An electron and a repulsive charge in a hard sphere with a rhombic field and an electric field

In atomic units and without spin, H = ½p² + 1/r + 0.3(x² − y²) + 0.1z in the continuum ball r < 3, with ψ = 0 at its wall. Enclose E, the lowest level with L_z ≡ 1 mod 2 and odd parity in y. Levels are counted within that sector.

Bounds are rounded outwards (lower ones and floors down, upper ones up). Gaps come from the printed numbers.

Split off U = 0.3(x² − y²) + 0.1z, which is at least −2.7 − 0.3 = −3 in the ball. The rest separates, and local energies bound its first levels:
level | orbital (m) | at least | with U = −3
1 | 2p (1) | 1.720 | −1.280
2 | 3d (1) | 2.382 | −0.618
3 | 4f (1) | 3.214 | 0.214
4 | 4f (3) | 3.214 | 0.214
5 | 3p (1) | 4.083 | 1.083
6 | 5g (1) | 4.197 | 1.197
7 | 5g (3) | 4.197 | 1.197
8 | 4d (1) | 5.267 | 2.267
9 | 6h (1) | 5.324 | 2.324
10 | 6h (3) | 5.324 | 2.324
11 | 6h (5) | 5.324 | 2.324
12 | 7i (1) | 6.588 | 3.588

Try f = r(3 − r)Y(1, 1), where Y(ℓ, m) are normalized spherical harmonics with Condon–Shortley signs, taken real and going as sin mφ.
  (x² − y²)Y(1, 1) = r²[−(2/5)Y(1, 1) + (√210/35)Y(3, 3) + (√14/35)Y(3, 1)], and ⟨r²⟩ = 15/4.
  zY(1, 1) = r[(√5/5)Y(2, 1)], and ⟨r⟩ = 15/8.
With ⟨½p²⟩ = 7/6 and ⟨1/r⟩ = 7/12, E ≤ 7/6 + 7/12 − 0.45 ≤ 1.300, and the variance is 0.6113. Temple's bound E ≥ ⟨H⟩ − variance/(ρ − ⟨H⟩) needs a floor ρ under level 2 but above ⟨H⟩, and −0.618 is too low.

To raise it, replace U by sU − 3(1 − s), so that every level rises with s. A floor ρ for one level then stays valid at larger s. There, each negative root of (H − ρ)v = μ(H − ρ)²v in a basis gives a floor ρ + 1/μ for one of the levels below (Lehmann). With 308 polynomials, and each s chosen beforehand from their Ritz values:
s | floor used | new floors, from level 1 | seconds, given the matrices
0.35 | 3.588 for level 12 | −0.406, 0.296, 1.090, 1.285, 2.007, 2.053, 2.293, 3.160, 3.216, 3.339, 3.462 | 0.03
0.6 | 3.160 for level 8 | 0.191, 0.931, 1.705, 2.024, 2.656, 2.675, 3.059 | 0.03
0.7 | 3.059 for level 7 | 0.423, 1.182, 1.949, 2.312, 2.897, 2.944 | 0.03
0.85 | 2.897 for level 5 | 0.766, 1.552, 2.313, 2.738 | 0.03
1 | 2.738 for level 4 | 1.101, 1.917, 2.676 | 0.03
With ρ = 1.917 as the floor for level 2, the single function f gives E ≥ 1.3000 − 0.6113/0.617 ≥ 0.30. Two orthogonal functions, each normalized, do better:
function | row of H | row of H² | coefficient
r(3 − r)Y(1, 1) | 1.3000, 0.5149 | 2.3013, 2.4753 | 10
r³(3 − r)Y(3, 3) | 0.5149, 3.5139 | 2.4753, 17.8795 | −1
That mixture has ⟨H⟩ ≈ 123.2159/101 ≈ 1.2200, ⟨H²⟩ ≈ 198.5035/101 ≈ 1.9654 and variance 0.477, so 0.53 ≤ E ≤ 1.22.

Lehmann's lower bound is Temple's for the best mixture. Here it and Ritz's upper bound use polynomials in r, x, y and z that vanish at the wall, and Δ ≈ 0.816 is the distance to level 2.
degree | functions | Lehmann from 1.917 | Ritz | gap/Δ | seconds, given the matrices
2 | 1 | 0.30 | 1.31 | 1.2 | 0.003
3 | 3 | 0.41 | 1.29 | 1.1 | 0.003
4 | 7 | 0.93 | 1.13 | 0.25 | 0.003
5 | 13 | 1.058 | 1.112 | 0.066 | 0.004
6 | 22 | 1.083 | 1.104 | 0.026 | 0.003
8 | 50 | 1.10046 | 1.10137 | 0.0011 | 0.004
10 | 95 | 1.101301 | 1.101319 | 2.2e-5 | 0.008
12 | 161 | 1.10131756 | 1.10131770 | 1.7e-7 | 0.02
The first floor, −0.618, is below E itself.

The best function has ⟨x² − y²⟩ ≈ −2.58 (f has −1.50) and ⟨z⟩ ≈ −0.144 (f has 0), and its largest weights are 0.9079 on Y(1, 1), 0.0692 on Y(3, 3), 0.0120 on Y(3, 1), 0.0082 on Y(2, 1) and 0.0018 on Y(5, 5) (uncertified).

Scaling the applied fields:
factor | steps in s | level 2's floor before | after | lower | upper
0.1 | 1 | 2.082 | 2.346 | 1.67498 | 1.67499
0.3 | 1 | 1.482 | 2.267 | 1.57240 | 1.57241
0.7 | 4 | 0.282 | 2.082 | 1.32363 | 1.32364
1 | 5 | −0.618 | 1.917 | 1.10131 | 1.10132
1.3 | 6 | −1.518 | 1.577 | 0.85069 | 0.85070